Ising model on the rectangular lattice, with J₁, J₂, J₃, J₄, J₇ and h

The infinite rectangular lattice consists of the integer points (x, y), with metric R² = x² + 2y². Each site has a spin σ = ±1, and H = Σ J σᵢσⱼ − Σ h σᵢ, counting each pair once, with couplings labelled by symmetry class.

class | R² | example | pairs per site
1 | 1 | (0,0) to (1,0) | 1
2 | 2 | (0,0) to (0,1) | 1
3 | 3 | (0,0) to (1,1) | 2
4 | 4 | (0,0) to (2,0) | 1
7 | 9 | (0,0) to (1,2) | 2

Bound the ground-state energy per site, E₀, for (J₁, J₂, J₃, J₄, J₇, h) = (4, 2, 2, −2, 1, 19), (6, 1, −1, −1, −1, 5), (6, −4, 2, 3, −3, 7) and (5, 3, 2, 2, −1, 21).

With spatial averages M = ⟨σ⟩ and C = ⟨σᵢσⱼ⟩, the energy per site is E = J₁C₁ + J₂C₂ + 2J₃C₃ + J₄C₄ + 2J₇C₇ − hM. An inequality that holds in every state of a small cluster can be averaged over all the cluster's symmetry images. That makes it a linear constraint on these moments in any configuration, periodic or not. Below, a, b, c, … are the values on a cluster's sites, in order, and brackets give the classes of their pairs. Each step adds a constraint that the last optimum violates, and minimizes E again. The steps were picked from a wider search, with the final certificate known.

For (4, 2, 2, −2, 1, 19), E = −19M + 4C₁ + 2C₂ + 4C₃ − 2C₄ + 2C₇. Term by term, E ≥ −33 at the moments (M, C₁, C₂, C₃, C₄, C₇) = (1, −1, −1, −1, 1, −1).
On the pair a (0,0), b (1,1) [in class 3], L₁ = ⟨(1−a)(1−b)⟩ = 1 − 2M + C₃ ≥ 0. It was −2 at the last optimum; now linear programming gives E ≥ −25 at (1, −1, −1, 1, 1, −1).
On (0,0), (1,0) [in class 1], L₂ = ⟨(1−a)(1−b)⟩ = 1 − 2M + C₁ ≥ 0. It was −2; now E ≥ −17 at (1, 1, −1, 1, 1, −1).
On (0,0), (1,2) [in class 7], L₃ = ⟨(1−a)(1−b)⟩ = 1 − 2M + C₇ ≥ 0. It was −2; now E ≥ −14 at (0, −1, −1, −1, 1, −1).
On the right triangle a (0,0), b (1,0), c (0,1) [ab in class 1; ac in 2; bc in 3], ⟨(a+b+c)²⟩ = 3 + 2C₁ + 2C₂ + 2C₃ ≥ 1, as the sum is odd, so L₄ = 1 + C₁ + C₂ + C₃ ≥ 0. It was −2; now E ≥ −27/2 at (1/2, 0, −1, 0, 1, 0).
On (0,0), (0,1) [in class 2], L₅ = ⟨(1−a)(1−b)⟩ = 1 − 2M + C₂ ≥ 0. It was −1; now E ≥ −37/3 at (1/3, −1/3, −1/3, −1/3, 1, −1/3).
On the rectangle a (0,0), b (1,0), c (0,1), d (1,1) [ab, cd in 1; ac, bd in 2; ad, bc in 3], ⟨(a+b+c+d−1)²⟩ = 5 − 8M + 4C₁ + 4C₂ + 4C₃ ≥ 1, so L₆ = 1 − 2M + C₁ + C₂ + C₃ ≥ 0. It was −2/3; now E ≥ −23/2 at (1/2, 0, 0, 0, 1, 0).
The certificate is E + 23/2 = (11/4)L₁ + (11/4)L₂ + 2L₃ + (3/4)L₅ + (5/4)L₆ + 2(1 − C₄), in which no term is negative. From above, a search of periodic cells suggests σ = −1 only at (0,0), with periods (2,0), (0,2) (4-site cell). Per cell 2 of 4, 2 of 4, 4 of 8, 0 of 4 and 4 of 8 pairs are antiparallel, which matches the optimum, so E₀ = −23/2.
Relative to the ordering energy (a uniformly random configuration’s energy minus this one’s), 23/2, the gap went 187%, 117%, 48%, 22%, 17%, 7.2%, 0, and dropping one constraint reopens it to 48% (L₁), 48% (L₂), 17% (L₃), 13% (L₅) or 7.2% (L₆). For general couplings the multipliers are (4J₃ + h − 2J₁ − 2J₂ − 4J₇)/4 on L₁, (2J₁ − 2J₂ − 4J₃ − 4J₇ + h)/4 on L₂, 2J₇ on L₃, (2J₂ + h − 2J₁ − 4J₃ − 4J₇)/4 on L₅, (2J₁ + 2J₂ + 4J₃ + 4J₇ − h)/4 on L₆ and −J₄ on (1 − C₄). Varying J₃ alone, the proof holds for 3/4 ≤ J₃ ≤ 11/4. Below 3/4 the structure is beaten by σ = +1 everywhere, with moments (1, 1, 1, 1, 1, 1). Above 11/4 it is beaten by σ = −1 only where x ≡ 0 mod 2 (2-site cell), with moments (0, −1, 1, −1, 1, −1).

For (6, 1, −1, −1, −1, 5), E = −5M + 6C₁ + C₂ − 2C₃ − C₄ − 2C₇. With L₁ to L₆, E ≥ −12 at (0, −1, −1, 1, 1, 1).
On (0,0), (0,1), (1,2) [ab in 2; bc in 3; ac in 7], (a+b−c)² ≥ 1 gives L₇ = 1 + C₂ − C₃ − C₇ ≥ 0. It was −2; now E ≥ −10 at (0, −1, 1, 1, 1, 1).
On the sites of L₄, (a+b−c)² ≥ 1 gives L₈ = 1 + C₁ − C₂ − C₃ ≥ 0. It was −2; now E ≥ −9 at (0, −1, 0, 0, 1, 1).
The certificate is E + 9 = (5/2)L₂ + (3/2)L₇ + (1/2)L₈ + 3(1 + C₁) + (1 − C₄) + (1/2)(1 − C₇). Take σ = −1 only where 2x + y ≡ 0, 1 mod 4 (4-site cell). Per cell 4 of 4, 2 of 4, 4 of 8, 0 of 4 and 0 of 8 pairs are antiparallel, which matches the optimum, so E₀ = −9.
Relative to the ordering energy, 9, the gap went 33%, 11%, 0, and dropping one constraint reopens it to 33% (L₇) or 11% (L₈). Dropping just L₂ costs nothing. As C₃ = −(1/2)L₇ − (1/2)L₈ + (1/2)(1 + C₁) + (1/2)(1 − C₇), any configuration within ε of E₀ has −ε ≤ C₃ ≤ ε.

For (6, −4, 2, 3, −3, 7), E = −7M + 6C₁ − 4C₂ + 4C₃ + 3C₄ − 6C₇. With L₁ to L₈, E ≥ −23 at (0, −1, 1, −1, −1, 1).
On the sites of L₇, (b+c−a)² ≥ 1 gives L₉ = 1 − C₂ + C₃ − C₇ ≥ 0. It was −2; now E ≥ −15 at (0, −1, 0, 0, −1, 1).
On (0,0), (1,0), (2,0) [ab, bc in 1; ac in 4], (a+b+c)² ≥ 1 gives L₁₀ = 1 + 2C₁ + C₄ ≥ 0. It was −2; now E ≥ −25/2 at (1/2, 0, 1/2, 1/2, −1, 1).
On (0,0), (2,0) [in class 4], L₁₁ = ⟨(1−a)(1−b)⟩ = 1 − 2M + C₄ ≥ 0. It was −1; now E ≥ −34/3 at (1/3, −1/3, 1/3, 1/3, −1/3, 1).
On (0,0), (2,0), (1,2) [ab in 4; ac, bc in 7], (a+b−c)² ≥ 1 gives L₁₂ = 1 + C₄ − 2C₇ ≥ 0. It was −4/3; now E ≥ −10 at (1/3, −1/3, 2/3, 0, −1/3, 1/3).
On a (−1,0), b (1,0), c (0,1), d (0,2) [cd in 2; ac, bc in 3; ab in 4; ad, bd in 7], ⟨(a+b+c−d−1)²⟩ = 5 − 4M − 2C₂ + 4C₃ + 2C₄ − 4C₇ ≥ 1, so L₁₃ = 2 − 2M − C₂ + 2C₃ + C₄ − 2C₇ ≥ 0. It was −1/3; now E ≥ −39/4 at (1/4, −1/2, 1/2, 0, 0, 1/2).
On a (−1,0), b (0,0), c (1,0), d (0,1), e (0,2), add these lines, whose means follow the arrows:
  e − (a + b + c) → −2M
  ab + bc → 2C₁
  −(bd + de) → −2C₂
  ac → C₄
  −(ae + ce) → −2C₇
Over 2⁵ states the least sum is −3, so L₁₄ = 3 − 2M + 2C₁ − 2C₂ + C₄ − 2C₇ ≥ 0. It was −1/2; now E ≥ −48/5 at (1/5, −3/5, 1/5, −1/5, 1/5, 3/5).
The certificate is E + 48/5 = (13/5)L₂ + (14/5)L₉ + (7/5)L₁₀ + (7/10)L₁₂ + (3/5)L₁₃ + (3/10)L₁₄. Take σ = −1 only where 2x − y ≡ 0, 1 mod 5 (5-site cell). Per cell 4 of 5, 2 of 5, 6 of 10, 2 of 5 and 2 of 10 pairs are antiparallel, which matches the optimum, so E₀ = −48/5.
Relative to the ordering energy, 48/5, the gap went 140%, 56%, 30%, 18%, 4.2%, 1.6%, 0, and dropping one constraint reopens it to 15% (L₉), 15% (L₁₀), 0.38% (L₁₂), 4.2% (L₁₃) or 1.6% (L₁₄). Dropping just L₂ costs nothing. The simpler choice of σ = −1 only where 2x + y ≡ 0, 1 mod 4 (4-site cell) has moments (0, −1, 0, 0, 1, 1), so the certificate's nonzero term is L₁₃ = 1, and it lies (3/5)·1 = 3/5 above the lower bound.

For (5, 3, 2, 2, −1, 21), E = −21M + 5C₁ + 3C₂ + 4C₃ + 2C₄ − 2C₇. With L₁ to L₁₄, E ≥ −23/2 at (1/2, 0, 0, 0, 0, 1/2).
On a (−1,0), b (0,0), c (1,0), d (0,2) [ab, bc in 1; ac in 4; bd in a further class 6, with R² = 8; ad, cd in 7], ⟨(a+b+c−d−1)²⟩ = 5 − 4M + 4C₁ + 2C₄ − 4C₇ − 2C₆ ≥ 1, so 2 − 2M + 2C₁ + C₄ − 2C₇ − C₆ ≥ 0. On a (0,−1), b (−1,0), c (0,0), d (1,0), e (0,1) [bc, cd in 1; ac, ce in 2; ab, ad, be, de in 3; bd in 4; ae in 6], ⟨(a+b+c+d+e−2)²⟩ = 9 − 20M + 4C₁ + 4C₂ + 8C₃ + 2C₄ + 2C₆ ≥ 1, so 4 − 10M + 2C₁ + 2C₂ + 4C₃ + C₄ + C₆ ≥ 0. Adding these two cancels C₆ and leaves 6 − 12M + 4C₁ + 2C₂ + 4C₃ + 2C₄ − 2C₇ ≥ 0, or L₁₅ = 3 − 6M + 2C₁ + C₂ + 2C₃ + C₄ − C₇ ≥ 0. It was −1/2; now E ≥ −11 at (3/5, 1/5, 1/5, 1/5, 1/5, 3/5).
The certificate is E + 11 = L₁ + 3L₂ + (5/2)L₅ + (1/2)L₁₁ + (1/2)L₁₃ + L₁₅. Take σ = −1 only where 2x − y ≡ 0 mod 5 (5-site cell). Per cell 2 of 5, 2 of 5, 4 of 10, 2 of 5 and 2 of 10 pairs are antiparallel, which matches the optimum, so E₀ = −11.
Relative to the ordering energy, 11, the gap went 4.5%, 0, and dropping one constraint reopens it to 3.0% (L₁), 11% (L₂), 9.1% (L₅), 3.0% (L₁₁) or 4.5% (L₁₅). Dropping just L₁₃ costs nothing. For general couplings the multipliers are (6J₃ + 8J₇ + h − 2J₁ − 2J₂ − 2J₄)/5 on L₁, (J₁ − 4J₂ − 8J₃ − 4J₄ − 4J₇ + 2h)/5 on L₂, (4J₂ + 3h − 6J₁ − 12J₃ − 6J₄ − 16J₇)/10 on L₅, (8J₄ + 8J₇ + h − 2J₁ − 2J₂ − 4J₃)/10 on L₁₁, (h − 2J₁ − 2J₂ − 4J₃ − 2J₄ − 12J₇)/10 on L₁₃ and (2J₁ + 2J₂ + 4J₃ + 2J₄ + 2J₇ − h)/5 on L₁₅. Varying h alone, the proof holds for 16 ≤ h ≤ 26. Below 16 the structure is beaten by σ = −1 only where x − y ≡ 0 mod 3 (3-site cell), with moments (1/3, −1/3, −1/3, 1/3, −1/3, 1/3). Above 26 it is beaten by σ = +1 everywhere, with moments (1, 1, 1, 1, 1, 1).

The searches whose results were kept took 0.8 s.